Contact forces on a line: energy bounds for ABCD with masses 1 : 3 : 1 : 1

Particles on a continuous line, at zero total momentum, have H = Σpᵢ²/2mᵢ − Σgᵢⱼ δ(xᵢ − xⱼ), with ħ = 1, masses m_A = 1, m_B = 3, m_C = 1 and m_D = 1, and couplings g_AB = 1, g_AC = 1, g_AD = 1, g_BC = 4, g_BD = 1 and g_CD = 2. Bound the bottom E of the spectrum of ABCD, and test its stability.

Bounds given as decimals are rounded outwards (lower ones down, upper ones up), and decimal values of ε down. Percentages come from the printed numbers.

Pairs. If the kinetic energy is shared out as Σaᵢⱼpᵢⱼ², with pᵢⱼ conjugate to xᵢ − xⱼ, each attractive pair contributes at least −g²/4a. With μ the reduced mass, the naive a = 1/(6μ) drops the pairs' overall motion, and Hall and Post's a = (mᵢ + mⱼ)/(2μΣm) does not. Their optimized version also mixes spectators' momenta into each pᵢⱼ (particles are numbered alphabetically). Percentages are gaps to the best upper bound, relative to its size.
The attractive pairs AB, AC, AD, BC, BD and CD get a = (2/9, 1/3, 1/3, 2/9, 2/9, 1/3) and E ≥ −9/8 − 3/4 − 3/4 − 18 − 9/8 − 3 = −99/4 (127%), or a = (4/9, 1/3, 1/3, 4/9, 4/9, 1/3) and E ≥ −9/16 − 3/4 − 3/4 − 9 − 9/16 − 3 = −117/8 (34%). With p₁₂ = (p₁ − p₂)/2 − (55/136)p₃ − (21/68)p₄, p₁₃ = (p₁ − p₃)/2 − (47/152)p₂ − (9/38)p₄, p₁₄ = (p₁ − p₄)/2 − (19/182)p₂ − (3/26)p₃, p₂₃ = (p₂ − p₃)/2 + (4/21)p₁ + (1/7)p₄, p₂₄ = (p₂ − p₄)/2 + (23/98)p₁ + (17/49)p₃ and p₃₄ = (p₃ − p₄)/2 + (3/22)p₁ + (14/55)p₂, the shares can be a = (0.2764, 0.2844, 0.3311, 0.6178, 0.2383, 0.5024), rounded down, and E ≥ −12.06 (11%).

Orderings. Cut space into the orderings of the particles, and split each contact's g into shares y and y′ for the two orderings that meet there. In one ordering, give the particles numbers u that step up by y from left to right. Completing the squares |∂ᵢΨ + 2mᵢuᵢΨ|², with Σmu shifted to 0, absorbs those shares and leaves the energy ε = −2[Σmu² − (Σmu)²/Σm], so E ≥ min ε. One choice is y = g/2. Another is Barta's, 2mᵢuᵢ = −∂ᵢ ln ψ for ψ = exp(−Σκᵢⱼ|xᵢ − xⱼ|) with κ = μg, and then ε is ψ's local energy. Mirror images are counted together.
Here κ = 3/4 (AB), 1/2 (AC), 1/2 (AD), 3 (BC), 3/4 (BD) and 1 (CD).
ordering | ε for y = g/2 | 2mu from ψ | its ε
ABCD | −79/4 | −7/4, −3, 5/2, 9/4 | −139/16
ABDC | −19/4 | −7/4, −3, 1/4, 9/2 | −211/16
ACBD | −47/3 | −7/4, −7/2, 3, 9/4 | −187/16
ACDB | −23/3 | −7/4, −7/2, 3/4, 9/2 | −181/16
ADBC | −125/12 | −7/4, −5/4, −3/2, 9/2 | −205/16
ADCB | −317/12 | −7/4, −5/4, −3/2, 9/2 | −109/16
BACD | −77/12 | −9/2, −1/4, 5/2, 9/4 | −145/16
BADC | −77/12 | −9/2, −1/4, 1/4, 9/2 | −217/16
BCAD | −79/4 | −9/2, 3/2, 3/4, 9/4 | −117/16
BDAC | −4 | −9/2, −3/4, 3/4, 9/2 | −225/16
CABD | −8/3 | −9/2, −3/4, 3, 9/4 | −231/16
CBAD | −125/12 | −9/2, 3/2, 3/4, 9/4 | −213/16
Halving is limited by ADCB, where u = (0, 1/2, 3/2, 7/2) and E ≥ −2[157/4 − (25/2)²/6] = −317/12 (143%). Barta's choice is limited by CABD, and gives E ≥ −231/16 (33%).

Best shares. Maximizing min ε, with y + y′ ≥ g at each contact, is a convex problem, whose solution is rounded here. The last column compares its multipliers with the orderings' probabilities in the best one-term trial state, each rounded so that they add up to 1.
ordering | y | ε | probability
ABCD | 0.368, 1.891, 0.052 | −10.97 | 0.133 / 0.142
ABDC | 0.428, 0.527, 1.948 | −10.97 | 0.089 / 0.081
ACBD | −0.637, 2.109, 0.594 | −10.97 | 0.138 / 0.134
ACDB | −0.585, 1.96, 0.406 | −10.96 | 0.066 / 0.066
ADBC | 0.301, 0.473, 2.193 | −10.97 | 0.122 / 0.120
ADCB | 0.213, 0.04, 1.807 | −10.96 | 0.087 / 0.103
BACD | 0.632, 1.387, 0.211 | −10.96 | 0.051 / 0.055
BADC | 0.572, 0.329, 1.789 | −10.98 | 0.037 / 0.031
BCAD | 1.853, −0.387, 0.787 | −10.97 | 0.073 / 0.082
BDAC | 0.39, 0.671, 1.585 | −10.97 | 0.034 / 0.030
CABD | 1.637, 0.731, 0.61 | −10.97 | 0.069 / 0.061
CBAD | 2.147, 0.269, 0.699 | −10.97 | 0.101 / 0.095
So E ≥ −10.98, and with six decimals in y, E ≥ −10.964 (0.70%, 0.1 s).

Upper bounds. The state exp(−Σ c × gap between neighbours) is continuous if each rate c depends only on the two groups that the gap separates, and an ordering then has weight Π1/c, as does its mirror image.
Barta's ψ has c = 7/4 (A|BCD), 9/2 (B|ACD), 9/2 (C|ABD), 9/4 (D|ABC), 19/4 (AB|CD), 21/4 (AC|BD) and 3 (AD|BC), and the weighted mean of its ε gives E ≤ −10.75. Rates (1.9, 4.9, 4.2, 2.4, 4.9, 5.2, 3.3) give −10.846, and a sum of six such terms gives −10.888 (7.7 s).

Result. The same method bounds the fragments, whose energies are the break-up thresholds. For the whole cluster, −10.964 ≤ E ≤ −10.888. The thresholds obey E(BCD) ≥ −8.659, E(ABC) ≥ −7.283, E(BC) + E(AD) ≥ −6.250 and E(ACD) ≥ −1.884, and the rest are no lower than the last, so ABCD is stable by at least 2.2.